Choosing moments to bound the energy of a C₈H₆ hydrocarbon with two triangles in the Hubbard model

The molecule is C₈H₆, with the SMILES C=C1C(=C)C1=C1C=C1. Its eight carbons, numbered in that order, have one π orbital each, and the nine bonds are 1–2–3–4, 5–6–7–8, 2–5, 3–5 and 6–8. The Hamiltonian is H = −t Σ hᵢⱼ + U Σ nᵢ↑nᵢ↓, where hᵢⱼ = Σσ (c†ᵢσ cⱼσ + h.c.) hops along a bond. Here t = 1 and U = 2, so energies are in units of t.

E₀ is the lowest energy of this finite lattice model with eight π electrons. Which of 10 families of constraints raise a lower bound on it most cheaply?

Bounds are rounded outwards (lower ones down, upper ones up), and in the table of candidates, shares between 1.5% and 2% are rounded down. Unless stated otherwise, gaps and percentages come from the printed numbers.

The Hückel levels are −2.543, −1.906, −0.618, −0.145, 0.789, 1, 1.618 and 1.805, so eight free electrons close a shell below a gap of 0.934, at a total of −10.42. With the interaction, the best determinant found gives E₀ ≤ −6.285, and a Lanczos vector of spin 0 over 4900 determinants gives E₀ ≤ −6.868. Their difference, 0.583, serves as the correlation energy.

A ground state makes the matrix ⟨A†B⟩ positive semidefinite for A, B in any list of operators, and has ⟨A†(Σnᵢ − 8)⟩ = 0, so the least ⟨H⟩ under these conditions is a lower bound. The first list has 1, cᵢσ, nᵢ, nᵢ↑nᵢ↓, cᵢ↑cᵢ↓, the spins Sᵢ and their adjoints. Averaging over spin rotations and the four permutations of the atoms that preserve H leaves 105 unknown moments, and the bound is −9.891. No state has the optimal moments found. They make atom 2 empty, single and double with probabilities p₀ = 0.000, p₁ = 1.000 and p₂ = 0.000, for which Cauchy–Schwarz limits √(⟨h₁₂⟩² + ⟨h₂₃⟩² + ⟨h₂₅⟩²) to √(8p₁)(√p₀ + √p₂) = 0.00, yet they have √(1.660² + 0.706² + 0.796²) = 1.97.

At atom 2 the equations of motion are
  [c₂↑, H] = −c₁↑ − c₃↑ − c₅↑ + 2n₂↓c₂↑,
  [n₂↓c₂↑, H] = 2n₂↓c₂↑ − (n₂↓c₁↑ − S⁻₂c₁↓ + c†₁↓c₂↑c₂↓) − (n₂↓c₃↑ − S⁻₂c₃↓ + c†₃↓c₂↑c₂↓) − (n₂↓c₅↑ − S⁻₂c₅↓ + c†₅↓c₂↑c₂↓).
They suggest some of these 10 candidates, each taken together with adjoints, spin-rotated images and i ↔ j:
- Hubbard operators: nᵢ↓cᵢ↑ on the 8 atoms
- bond hops: c†ᵢσ cⱼσ′ on the 9 bonds
- bond pairs: cᵢσ cⱼσ′ on the 9 bonds
- spin-dressed electrons: Sᶻᵢcⱼ↑ + S⁻ᵢcⱼ↓ on the 9 bonds
- charge-dressed electrons: nᵢcⱼ↑ on the 9 bonds
- assisted hops: Σσ (nᵢ,−σ − ½)c†ᵢσ cⱼσ on the 9 bonds
- distant charge dressings: nᵢcₖ↑ on the 8 pairs i, k two bonds apart
- distant pairs: cᵢσ cₖσ′ on the 8 pairs i, k two bonds apart
- four-site density matrices: ρ ⪰ 0 on the 11 connected sets of four
- stationarity conditions: ⟨[H, A†B]⟩ = 0, true of any eigenstate, for A and B of the form cᵢ↑ or nᵢ↓cᵢ↑

Each round tries every candidate left. The table gives the share of the remaining gap that it closes, and in brackets the moments that it adds. Of those that close at least 2% and a third of the round's largest share, the best per added moment is kept. A row ends when its family is kept, and too large means over 3500 moments. Nothing tried in round 5 reaches 2%, so we stop there. Figures for sets whose bounds aren't printed use unrounded values.

candidate | round 1 | round 2 | round 3 | round 4 | round 5
Hubbard operators | 87% (39)
bond hops | 87% (133) | 35% (123) | 7% (103) | 4% (87) | 1% (68)
bond pairs | 51% (67) | 7% (57) | 0% (49) | 0% (41) | 0% (41)
spin-dressed electrons | 0% (113) | 76% (134)
charge-dressed electrons | 60% (111) | 38% (132) | 33% (190)
assisted hops | 53% (234) | 12% (214) | 3% (208) | 0% (170) | 0% (156)
distant charge dressings | 3% (95) | 5% (121) | 5% (206) | 22% (206)
distant pairs | 1.8% (53) | 0% (45) | 1% (45) | 0.2% (45) | 0% (39)
four-site density matrices | too large | too large | too large | too large | too large
stationarity conditions | 0% (47) | 0.2% (34) | 1.7% (34) | 1% (34) | 1% (34)

round | added | moments | largest block | seconds for the kept set | E₀ ≥ | gap/correlation energy
1 | Hubbard operators | 144 | 10 | 0.03 | −7.271 | 69%
2 | spin-dressed electrons | 278 | 20 | 0.06 | −6.964 | 16%
3 | charge-dressed electrons | 468 | 30 | 0.1 | −6.932 | 11%
4 | distant charge dressings | 674 | 37 | 0.3 | −6.918 | 8.6%

The spin-dressed electrons work together with the Hubbard operators: they raise the bound by under 0.001 in round 1, but by 0.307 in round 2. Once the Hubbard operators are in, the gain from bond hops falls from 2.620 to 0.140. Leaving one family out of the final set multiplies its gap by 6.3 (Hubbard operators), 4.1 (spin-dressed electrons), 1.83 (charge-dressed electrons) and 1.28 (distant charge dressings).

Here are some uncertified moments of the optima found, beside the symmetry-averaged trial state's. Spin correlations are left out where the energy needn't fix them yet.

moment | round 1 | round 2 | round 4 | trial state
⟨n₁⟩ | 1.054 | 1.114 | 1.114 | 1.119
⟨n₂⟩ | 0.973 | 1.004 | 1.003 | 1.000
⟨n₅⟩ | 1.030 | 1.092 | 1.100 | 1.117
⟨n₆⟩ | 0.964 | 0.960 | 0.953 | 0.946
⟨n₇⟩ | 0.976 | 0.855 | 0.856 | 0.849
⟨n₁↑n₁↓⟩ | 0.138 | 0.203 | 0.207 | 0.217
⟨n₂↑n₂↓⟩ | 0.147 | 0.180 | 0.180 | 0.182
⟨n₅↑n₅↓⟩ | 0.167 | 0.227 | 0.240 | 0.259
⟨n₆↑n₆↓⟩ | 0.120 | 0.157 | 0.159 | 0.166
⟨n₇↑n₇↓⟩ | 0.099 | 0.104 | 0.106 | 0.108
⟨h₁₂⟩ | 1.440 | 1.531 | 1.534 | 1.559
⟨h₂₃⟩ | 0.746 | 0.688 | 0.683 | 0.662
⟨h₂₅⟩ | 0.837 | 0.782 | 0.775 | 0.761
⟨h₅₆⟩ | 1.129 | 1.274 | 1.294 | 1.323
⟨h₆₇⟩ | 0.855 | 0.782 | 0.778 | 0.777
⟨S₁·S₂⟩ | – | −0.388 | −0.383 | −0.386
⟨S₂·S₃⟩ | – | −0.091 | −0.065 | −0.055
⟨S₂·S₅⟩ | – | −0.094 | −0.082 | −0.071
⟨S₅·S₆⟩ | – | −0.255 | −0.241 | −0.245

The mean occupations per one-electron orbital, each rounded on its own, are:

level | round 1 | round 2 | round 4 | trial state
−2.543 | 1.984 | 1.970 | 1.969 | 1.967
−1.906 | 1.976 | 1.949 | 1.948 | 1.948
−0.618 | 1.790 | 1.896 | 1.895 | 1.899
−0.145 | 1.507 | 1.743 | 1.763 | 1.822
0.789 | 0.282 | 0.240 | 0.218 | 0.182
1.000 | 0.356 | 0.091 | 0.090 | 0.065
1.618 | 0.053 | 0.063 | 0.069 | 0.070
1.805 | 0.053 | 0.048 | 0.049 | 0.047

With the multipliers checked in interval arithmetic, the families kept give −6.918 ≤ E₀ ≤ −6.868. For other values of U, here is the bracket with the first list and Hubbard operators, and the share of it that one more family closes. Families that would need 1800 moments or more in the original model are left out.

U | 1 | 4 | 8 | 16
E₀ ≤ | −8.478 | −4.637 | −2.619 | −1.357
E₀ ≥ | −8.581 | −5.611 | −3.726 | −2.123
bond hops | 19% | 38% | 34% | 31%
bond pairs | 0% | 14% | 15% | 16%
spin-dressed electrons | 74% | 76% | 78% | 82%
charge-dressed electrons | 50% | 27% | 23% | 18%
assisted hops | 2% | 19% | 25% | 32%
distant charge dressings | 11% | 2% | 1% | 0.1%
distant pairs | 0% | 0% | 0% | 0%
stationarity conditions | 0.4% | 0% | 0% | 0%